A sum of squares for three coupled anharmonic coordinates

(a) A particle in three dimensions has H = −∇² + V with V = 4x⁴ − x²y²/2 + y⁴ − 4x² + 2yz + 2z² (ħ²/2m = 1). E₀ is its lowest energy. Enclose E₀ between a sum of squares and a Gaussian.
(b) As in (a), with V = 4x⁴ − x²y²/2 + y⁴ − 4x² + 2yz + 4z².
(c) As in (a), with V = 4x⁴ − x²y²/2 + y⁴ − 4x² + 2yz + 9z².

Bounds are rounded outwards (lower ones down, upper ones up). Gaps and percentages come from the rounded numbers as printed.

(a) For any real vector field W, H = ΣAᵢ†Aᵢ + U with Aᵢ = ∂ᵢ + Wᵢ and U = V + div W − |W|². So E₀ ≥ min U.

W = (x, y, z) has div W = 3 and |W|² = x² + y² + z², so
  U = 4x⁴ − x²y²/2 + y⁴ − 5x² − y² + 2yz + z² + 3
    = 4(x² − y²/16 − 5/8)² + (63/64)(y² − 74/63)² + (y + z)² + 5/63
and E₀ ≥ 5/63 > 0.07.

W = (4x/5, y + 2z/5, 2y/5 + 6z/5) has div W = 3 and |W|² = 16x²/25 + 29y²/25 + 44yz/25 + 8z²/5, so
  U = 4x⁴ − x²y²/2 + y⁴ − 116x²/25 − 29y²/25 + 6yz/25 + 2z²/5 + 3
    = 4(x² − y²/16 − 29/50)² + (63/64)(y² − 88/105)² + (1/5)(y + 3z/5)² + 41z²/125 + 4213/4375
and E₀ ≥ 4213/4375 > 0.96.

Upper bound. Let ψ² be Gaussian with covariance C = [[α, 0, 0], [0, β, κ], [0, κ, δ]] and mean 0, so that its kinetic energy is tr C⁻¹/4. Here ⟨V⟩ = 12α² − αβ/2 + 3β² − 4α + 2κ + 2δ. With α = 1/3, β = 1/3, δ = 1/3 and κ = −1/12, E₀ ≤ (3/4 + 4/5 + 4/5) + (4/3 − 1/18 + 1/3 − 4/3 − 1/6 + 2/3) = 563/180 < 3.13.

So 0.96 ≤ E₀ ≤ 3.13, a gap of 54% of the zero-point energy (4.04). Numerically (uncertified) E₀ ≈ 2.897. On the same scale the lower bounds 0.07 and 0.96 miss it by 70% and 48%, and the upper by 5.8%.

(b) W = (x, y, z) has div W = 3 and |W|² = x² + y² + z², so
  U = 4x⁴ − x²y²/2 + y⁴ − 5x² − y² + 2yz + 3z² + 3
    = 4(x² − y²/16 − 5/8)² + (63/64)(y² − 158/189)² + (1/3)(y + 3z)² + 425/567
and E₀ ≥ 425/567 > 0.74.

W = (x, y/2, 3z/2) has div W = 3 and |W|² = x² + y²/4 + 9z²/4, so
  U = 4x⁴ − x²y²/2 + y⁴ − 5x² − y²/4 + 2yz + 7z²/4 + 3
    = 4(x² − y²/16 − 5/8)² + (63/64)(y² − 254/441)² + (4/7)(y + 7z/4)² + 6859/6174
and E₀ ≥ 6859/6174 > 1.11.

W = (5x/6, y + z/3, y/3 + 11z/6) has div W = 11/3 and |W|² = 25x²/36 + 10y²/9 + 17yz/9 + 125z²/36, so
  U = 4x⁴ − x²y²/2 + y⁴ − 169x²/36 − 10y²/9 + yz/9 + 19z²/36 + 11/3
    = 4(x² − y²/16 − 169/288)² + (63/64)(y² − 905/1134)² + (1/6)(y + z/3)² + 55z²/108 + 8483/5103
and E₀ ≥ 8483/5103 > 1.66.

Upper bound. Here ⟨V⟩ = 12α² − αβ/2 + 3β² − 4α + 2κ + 4δ. With α = 3/10, β = 2/5, δ = 3/10 and κ = −3/50, E₀ ≤ (5/6 + 125/194 + 250/291) + (27/25 − 3/50 + 12/25 − 6/5 − 3/25 + 6/5) = 54079/14550 < 3.72.

So 1.66 ≤ E₀ ≤ 3.72, a gap of 45% of the zero-point energy (4.59). Numerically (uncertified) E₀ ≈ 3.528. On the same scale the lower bounds 0.74, 1.11 and 1.66 miss it by 61%, 53% and 41%, and the upper by 4.2%.

(c) W = (x, y, z) has div W = 3 and |W|² = x² + y² + z², so
  U = 4x⁴ − x²y²/2 + y⁴ − 5x² − y² + 2yz + 8z² + 3
    = 4(x² − y²/16 − 5/8)² + (63/64)(y² − 46/63)² + (1/8)(y + 8z)² + 115/126
and E₀ ≥ 115/126 > 0.91.

W = (x, y, 5z/2) has div W = 9/2 and |W|² = x² + y² + 25z²/4, so
  U = 4x⁴ − x²y²/2 + y⁴ − 5x² − y² + 2yz + 11z²/4 + 9/2
    = 4(x² − y²/16 − 5/8)² + (63/64)(y² − 58/63)² + (1/2)(y + 2z)² + 3z²/4 + 265/126
and E₀ ≥ 265/126 > 2.10.

W = (5x/6, 5y/6 + z/4, y/4 + 17z/6) has div W = 9/2 and |W|² = 25x²/36 + 109y²/144 + 11yz/6 + 1165z²/144, so
  U = 4x⁴ − x²y²/2 + y⁴ − 169x²/36 − 109y²/144 + yz/6 + 131z²/144 + 9/2
    = 4(x² − y²/16 − 169/288)² + (63/64)(y² − 107/162)² + (1/4)(y + z/3)² + 127z²/144 + 62827/23328
and E₀ ≥ 62827/23328 > 2.69.

Upper bound. Here ⟨V⟩ = 12α² − αβ/2 + 3β² − 4α + 2κ + 9δ. With α = 1/3, β = 1/3, δ = 1/6 and κ = 0, E₀ ≤ (3/4 + 3/4 + 3/2) + (4/3 − 1/18 + 1/3 − 4/3 + 3/2) = 43/9 < 4.78.

So 2.69 ≤ E₀ ≤ 4.78, a gap of 37% of the zero-point energy (5.59). Numerically (uncertified) E₀ ≈ 4.557. On the same scale the lower bounds 0.91, 2.10 and 2.69 miss it by 65%, 44% and 33%, and the upper by 4.0%.